Counting the bound states of the well (1 + r + r²/2)e^(−r)

In the continuum in three dimensions, H = −∇² + V(r) (ħ = 1, mass ½), with V(r) = −12(1 + r + r²/2)e^(−r). For E = 0, −2 and −5, limit the number N(ℓ) of levels below E with angular momentum ℓ, and the total Σ(2ℓ + 1)N(ℓ).

Limits and their constants are rounded outwards to the digits shown (lower ones down, upper ones up), before being turned into whole counts. The tables' limits and the percentages come from the printed numbers.

In t = ln r, N(ℓ) counts the levels of −d²/dt² − q below −λ², where λ = ℓ + ½ and q = r²(E − V). At E = 0, q = 6r²(2 + 2r + r²)e^(−r), which peaks at r ≈ 3.5. As q ≤ 47.17 ≤ 7.5², only ℓ ≤ 6 can count (Hardy). Each nodal interval needs its own share of ∫q₊^p dt, where q₊ = max(q, 0) (Bargmann for p = 1, otherwise Glaser–Martin–Grosse–Thirring):
∫q₊ dt = 72, times 1/2, gives N ≤ 36.00/λ
∫q₊² dt = 9315/4 ≈ 2328.8, times 3/16, gives N ≤ 436.7/λ³
∫q₊⁴ dt ≈ 3609000, times 945/8192, gives N ≤ 416400/λ⁷
∫√q₊ dt ≈ 15.739, times 2/π, gives N ≤ 10.02, as V is monotonic (Calogero–Cohn)
Solvable wells in t, with y ∝ r^b, give both limits. Morse's c + A(2y − y²) has ⌈(√A − √(λ² − c))/|b| − ½⌉ levels. Pöschl and Teller's c + Ay/(1 + y)² has ⌈(√(A + b²/4) − 2√(λ² − c))/b − ½⌉ levels. A negative count means none. Interval arithmetic proves:
(a) Aimed at ℓ = 4, y = √(r/3.5) allows q ≥ −165.02 + 210(2y − y²), so N ≥ ⌈28.482 − 2√(λ² + 165.02)⌉.
(b) Aimed at ℓ = 0, y = (r/4.2)^(5/4) allows q ≥ −2.67 + 41(2y − y²), so N ≥ ⌈4.622 − 4√(λ² + 2.67)/5⌉.
(c) Aimed at ℓ = 4, y = (r/3.3)³ allows q ≤ 9.06 + 164y/(1 + y)², so N ≤ ⌈3.798 − 2√(λ² − 9.06)/3⌉ for λ² > 9.06.
(d) Aimed at ℓ = 0, y = (r/2.8)^(5/2) allows q ≤ 0.18 + 244y/(1 + y)², so N ≤ ⌈5.769 − 4√(λ² − 0.18)/5⌉.
The table has the three integral limits that depend on λ, which are to be rounded down, and the lettered ones, which are to be rounded up. Then come the range that all the limits prove, Calogero and Cohn's included, and the true N from a validated node count.
ℓ | p=1 | p=2 | p=4 | (a) | (b) | (c) | (d) | proved | N
0 | 72.0 | 3500 | 53300000 | 2.77 | 3.25 | none | 5.56 | 4–6 | 5
1 | 24.0 | 130 | 24400 | 2.61 | 2.84 | none | 4.62 | 3–5 | 4
2 | 14.4 | 27.95 | 683 | 2.30 | 2.23 | none | 3.80 | 3–4 | 3
3 | 10.3 | 10.2 | 64.8 | 1.85 | 1.53 | 2.61 | 2.99 | 2–3 | 3
4 | 8.00 | 4.80 | 11.2 | 1.25 | 0.79 | 1.57 | 2.19 | 2 | 2
5 | 6.55 | 2.63 | 2.74 | 0.53 | 0.03 | 0.73 | 1.39 | 1 | 1
6 | 5.54 | 1.60 | 0.85 | −0.32 | −0.74 | −0.04 | 0.59 | 0 | 0
The total, 82, is bracketed by 4 + 9 + 15 + 14 + 18 + 11 = 71 and 6 + 15 + 20 + 21 + 18 + 11 = 91. For ℓ ≤ 6, Bargmann alone allows 487, and all the integrals 218. Numerically, as λ rises from ½, N drops at λ ≈ 0.914, 2.345, 3.703, 5.007 and 6.270. These have Σλ ≈ 18.239 and Σλ³ ≈ 436.45, which are 51% and 99.9% of their Lieb–Thirring limits, 36.00 and 436.7.

At E = −2, q = 6r²(2 + 2r + r²)e^(−r) − 2r², which peaks at r ≈ 2.7 and vanishes at 4.56. As q ≤ 28.61 ≤ 5.5², only ℓ ≤ 4 can count. The integrals are about 34.540, 682.28, 391610 and 9.6950, so N ≤ 17.27/λ, 128.0/λ³, 45180/λ⁷ and 6.18.
(a) Aimed at ℓ = 3, y = (r/2.7)^(5/4) allows q ≥ −12.62 + 41(2y − y²), so N ≥ ⌈4.622 − 4√(λ² + 12.62)/5⌉.
(b) Aimed at ℓ = 0, y = (r/2.8)^(3/2) allows q ≥ −2.15 + 29(2y − y²), so N ≥ ⌈3.090 − 2√(λ² + 2.15)/3⌉.
(c) Aimed at ℓ = 3, y = (r/2.5)⁴ allows q ≤ 8.21 + 92y/(1 + y)², so N ≤ ⌈1.950 − √(λ² − 8.21)/2⌉ for λ² > 8.21.
(d) Aimed at ℓ = 0, y = (r/2.3)^(5/2) allows q ≤ 0.15 + 124y/(1 + y)², so N ≤ ⌈3.983 − 4√(λ² − 0.15)/5⌉.
ℓ | p=1 | p=2 | p=4 | (a) | (b) | (c) | (d) | proved | N
0 | 34.6 | 1030 | 5790000 | 1.75 | 2.05 | none | 3.74 | 3–4 | 3
1 | 11.6 | 37.93 | 2650 | 1.53 | 1.69 | none | 2.83 | 2–3 | 2
2 | 6.91 | 8.20 | 74.1 | 1.14 | 1.15 | none | 2.01 | 2–3 | 2
3 | 4.94 | 2.99 | 7.03 | 0.63 | 0.56 | 0.95 | 1.21 | 1 | 1
4 | 3.84 | 1.41 | 1.21 | 0.03 | −0.07 | 0.22 | 0.40 | 1 | 1
The total, 35, is bracketed by 3 + 6 + 10 + 7 + 9 = 35 and 4 + 9 + 15 + 7 + 9 = 44.

At E = −5, q = 6r²(2 + 2r + r²)e^(−r) − 5r², which peaks at r ≈ 2.0 and vanishes at 3.03. As q ≤ 12.49 ≤ 4.5², only ℓ ≤ 3 can count. The integrals are about 13.657, 115.95, 12565 and 5.9284, so N ≤ 6.829/λ, 21.75/λ³, 1450/λ⁷ and 3.78.
(a) Aimed at ℓ = 2, y = (r/1.9)^(5/4) allows q ≥ −8.22 + 20(2y − y²), so N ≥ ⌈3.077 − 4√(λ² + 8.22)/5⌉.
(b) Aimed at ℓ = 0, y = (r/2)² allows q ≥ 12(2y − y²), so N ≥ ⌈1.232 − λ/2⌉.
(c) Aimed at ℓ = 2, y = (r/1.8)⁴ allows q ≤ 2.66 + 44y/(1 + y)², so N ≤ ⌈1.233 − √(λ² − 2.66)/2⌉ for λ² > 2.66.
(d) Aimed at ℓ = 0, y = (r/1.5)³ allows q ≤ 0.13 + 68y/(1 + y)², so N ≤ ⌈2.294 − 2√(λ² − 0.13)/3⌉.
ℓ | p=1 | p=2 | p=4 | (a) | (b) | (c) | (d) | proved | N
0 | 13.7 | 174 | 186000 | 0.74 | 0.98 | none | 2.07 | 1–3 | 2
1 | 4.56 | 6.45 | 84.9 | 0.48 | 0.48 | none | 1.33 | 1–2 | 1
2 | 2.74 | 1.40 | 2.38 | 0.03 | −0.02 | 0.29 | 0.65 | 1 | 1
3 | 1.96 | 0.51 | 0.23 | −0.55 | −0.52 | −0.31 | −0.02 | 0 | 0
The total, 10, is bracketed by 1 + 3 + 5 = 9 and 3 + 6 + 5 = 14.